Forces and potentials from energy bounds for ¹A₁′, ³E′ and ¹E′ in two electrons on three charges 3/2 (equilateral triangle, R = 2 bohr)

Two electrons move in the continuum around fixed point charges: X(1), X(2) and X(3) form an equilateral triangle of side R, where R = 2. In atomic units Ĥ = h₁ + h₂ + 1/r₁₂, with h = −∇²/2 − (3/2)/r_X(1) − (3/2)/r_X(2) − (3/2)/r_X(3). Energies omit the Coulomb energy among the centres, 3·(9/4)/2 = 3.375. The point group is D3h, with X(1) at (1.15, 0, 0), X(2) at (−0.58, 1.00, 0) and X(3) at (−0.58, −1.00, 0). In each of the sectors ¹A₁′ (totally symmetric), ³E′ (transforming like x) and ¹E′, the levels are E₀ ≤ E₁ ≤ …, with each multiplet counted once. What does an enclosure of E₀ prove about the exact state?

Bounds are rounded outwards (lower ones and ρ down, upper ones up), and the factor 2λ + 2c − s is rounded up. Relative widths come from the printed numbers.

Certified lower bounds on the levels of h include −2.9800 (1a₁′), −2.3116 (1e′), −1.2701 (2a₁′), −1.2083 (2e′) and −0.9739 (3e′). Their sums bound the levels of Ĥ, as the repulsion is positive. Bazley's projection, 1/r₁₂ ≥ (Q r₁₂ Q)⁻¹ with Q spanned by the pairs of 37 orbitals, restores part of it:

sector | some low configurations without repulsion | Bazley's E₀ ≥ | Bazley's E₁ ≥
¹A₁′ | (1a₁′)² −5.9600, (1e′)² −4.6232, 1a₁′ 2a₁′ −4.2501 | −5.2818 | −3.9041
³E′ | 1a₁′ 1e′ −5.2916, 1a₁′ 2e′ −4.1883, 1a₁′ 3e′ −3.9539 | −4.8004 | −3.7812
¹E′ | 1a₁′ 1e′ −5.2916, (1e′)² −4.6232, 1a₁′ 2e′ −4.1883 | −4.5746 | −4.0230

A normalized ψ of K correlated Gaussians has λ = ⟨Ĥ⟩ and r = (Ĥ − λ)ψ. Even with half its kinetic energy, h is certified to stay above −4.2. So with T the electrons' kinetic energy and any s > 0, Ĥ + c ≥ (T + s)/2 for c = 8.4 + s/2. Given ρ ≤ E₁ and μ ≥ ⟨r|(Ĥ + c)⁻¹|r⟩, the weighted Temple inequality bounds λ − E₀ by ε = μ(ρ + c)/(ρ − λ). Where Bazley's bound on E₀ is closer, ε is the distance to that. The part χ of ψ orthogonal to the exact state lies above ρ and has ⟨χ|Ĥ − E₀|χ⟩ ≤ ε, so ‖χ‖² ≤ b = ε/(ρ − λ) and ⟨χ|T|χ⟩ ≤ τ = 2ε + (2λ + 2c − s)b. By hydrogen's inequality ⟨χ|1/r|χ⟩ ≤ ‖χ‖‖∇χ‖, its 1/r₁₂ is at most √(bτ), and its Σ1/r over both electrons twice that. For an operator A ≥ 0, √⟨A⟩ obeys the triangle inequality, so the exact mean lies between the two values (√⟨ψ|A|ψ⟩ ± √⟨χ|A|χ⟩)², once the larger is divided by 1 − b. Each step is rounded outwards, with μ covering the rounding of λ, and each ± has one more unit in its last digit for the rounding of the root before it. Each Σ1/r is averaged over equivalent centres.

¹A₁′ has ρ = −3.905, s = 2 and c = 9.4. Some smaller bases give:

K | λ | μ | ε | b | τ | √(T in ψ) ± √τ | exact T
16 | −5.26336 | 0.00115 | 0.00466 | 0.00344 | 0.0310 | 1.397 ± 0.178 | [1.4, 2.5]
32 | −5.263775 | 0.000126 | 0.000510 | 0.000376 | 0.00339 | 1.3972 ± 0.0584 | [1.79, 2.12]
64 | −5.2638178 | 1.25×10⁻⁵ | 0.0000506 | 3.73×10⁻⁵ | 0.000336 | 1.3972 ± 0.0185 | [1.90, 2.01]

At K = 128 (30 s), λ = −5.26382180 and μ = 1.25×10⁻⁶. Rounding up, ε = 0.00000506, b = 0.00000506/1.35882180 = 3.73×10⁻⁶, τ = 2·0.00000506 + 6.28·3.73×10⁻⁶ = 3.36×10⁻⁵ and √(bτ) = 1.12×10⁻⁵.

A | mean in ψ | its root ± √(bound in χ) | exact mean | relative width
T | 1.952236 | 1.39722 ± 0.00581 | [1.936, 1.969] | 1.7%
1/r₁₂ | 0.626772 | 0.79169 ± 0.00336 | [0.621, 0.633] | 1.9%
Σ1/r_X(1) | 1.742851 | 1.32017 ± 0.00475 | [1.730, 1.756] | 1.5%

³E′ has ρ = −3.782, s = 2 and c = 9.4. Some smaller bases give:

K | λ | μ | ε | b | τ | √(T in ψ) ± √τ | exact T
32 | −4.79454 | 0.000375 | 0.00209 | 0.00207 | 0.0192 | 1.614 ± 0.140 | [2.17, 3.09]
64 | −4.794690 | 3.51×10⁻⁵ | 0.000195 | 0.000193 | 0.00179 | 1.6145 ± 0.0425 | [2.47, 2.75]
128 | −4.7947027 | 4.10×10⁻⁶ | 0.0000228 | 2.26×10⁻⁵ | 0.000209 | 1.6145 ± 0.0146 | [2.559, 2.655]

At K = 256 (120 s), λ = −4.79470410 and μ = 6.99×10⁻⁷. Rounding up, ε = 0.00000388, b = 0.00000388/1.01270410 = 3.84×10⁻⁶, τ = 2·0.00000388 + 7.22·3.84×10⁻⁶ = 3.55×10⁻⁵ and √(bτ) = 1.17×10⁻⁵.

A | mean in ψ | its root ± √(bound in χ) | exact mean | relative width
T | 2.606562 | 1.61449 ± 0.00597 | [2.587, 2.626] | 1.5%
1/r₁₂ | 0.481122 | 0.69363 ± 0.00344 | [0.4763, 0.4860] | 2.0%
Σ1/r_X(1) | 1.751642 | 1.32350 ± 0.00485 | [1.738, 1.765] | 1.5%

¹E′ has ρ = −4.023, s = 2 and c = 9.4. Some smaller bases give:

K | λ | μ | ε | b | τ | √(T in ψ) ± √τ | exact T
32 | −4.54784 | 0.000734 | 0.00752 | 0.0144 | 0.127 | 1.604 ± 0.358 | [1.5, 4.0]
64 | −4.548122 | 6.92×10⁻⁵ | 0.000709 | 0.00136 | 0.0120 | 1.604 ± 0.111 | [2.22, 2.95]
128 | −4.5481461 | 9.15×10⁻⁶ | 0.0000937 | 0.000179 | 0.00157 | 1.6039 ± 0.0398 | [2.44, 2.71]

At K = 256 (110 s), λ = −4.5481490 and μ = 1.36×10⁻⁶. Rounding up, ε = 0.0000140, b = 0.0000140/0.5251490 = 2.67×10⁻⁵, τ = 2·0.0000140 + 7.71·2.67×10⁻⁵ = 0.000234 and √(bτ) = 7.91×10⁻⁵.

A | mean in ψ | its root ± √(bound in χ) | exact mean | relative width
T | 2.57234 | 1.6039 ± 0.0154 | [2.523, 2.623] | 3.9%
1/r₁₂ | 0.619926 | 0.78735 ± 0.00891 | [0.605, 0.635] | 4.8%
Σ1/r_X(1) | 1.72009 | 1.3115 ± 0.0127 | [1.686, 1.754] | 4.0%

The total energy E is E₀ ∈ [λ − ε, λ] plus the centres' own 3.375. The virial theorem gives the force on a uniform stretch, −R dE/dR = E + ⟨T⟩:

state | E | E + ⟨T⟩ | dE/dR | the frame tends to
¹A₁′ | [−1.8889, −1.8888] | [0.0471, 0.0802] | [−0.041, −0.023] | expand
³E′ | [−1.4198, −1.4197] | [1.1672, 1.2063] | [−0.604, −0.583] | expand
¹E′ | [−1.1732, −1.1731] | [1.3498, 1.4499] | [−0.725, −0.674] | expand

The exact means are ordered (with overlapping ones in braces) as follows.
T: ¹A₁′ < {¹E′, ³E′}
1/r₁₂: ³E′ < {¹E′, ¹A₁′}
Σ1/r_X(1): {¹E′, ¹A₁′, ³E′}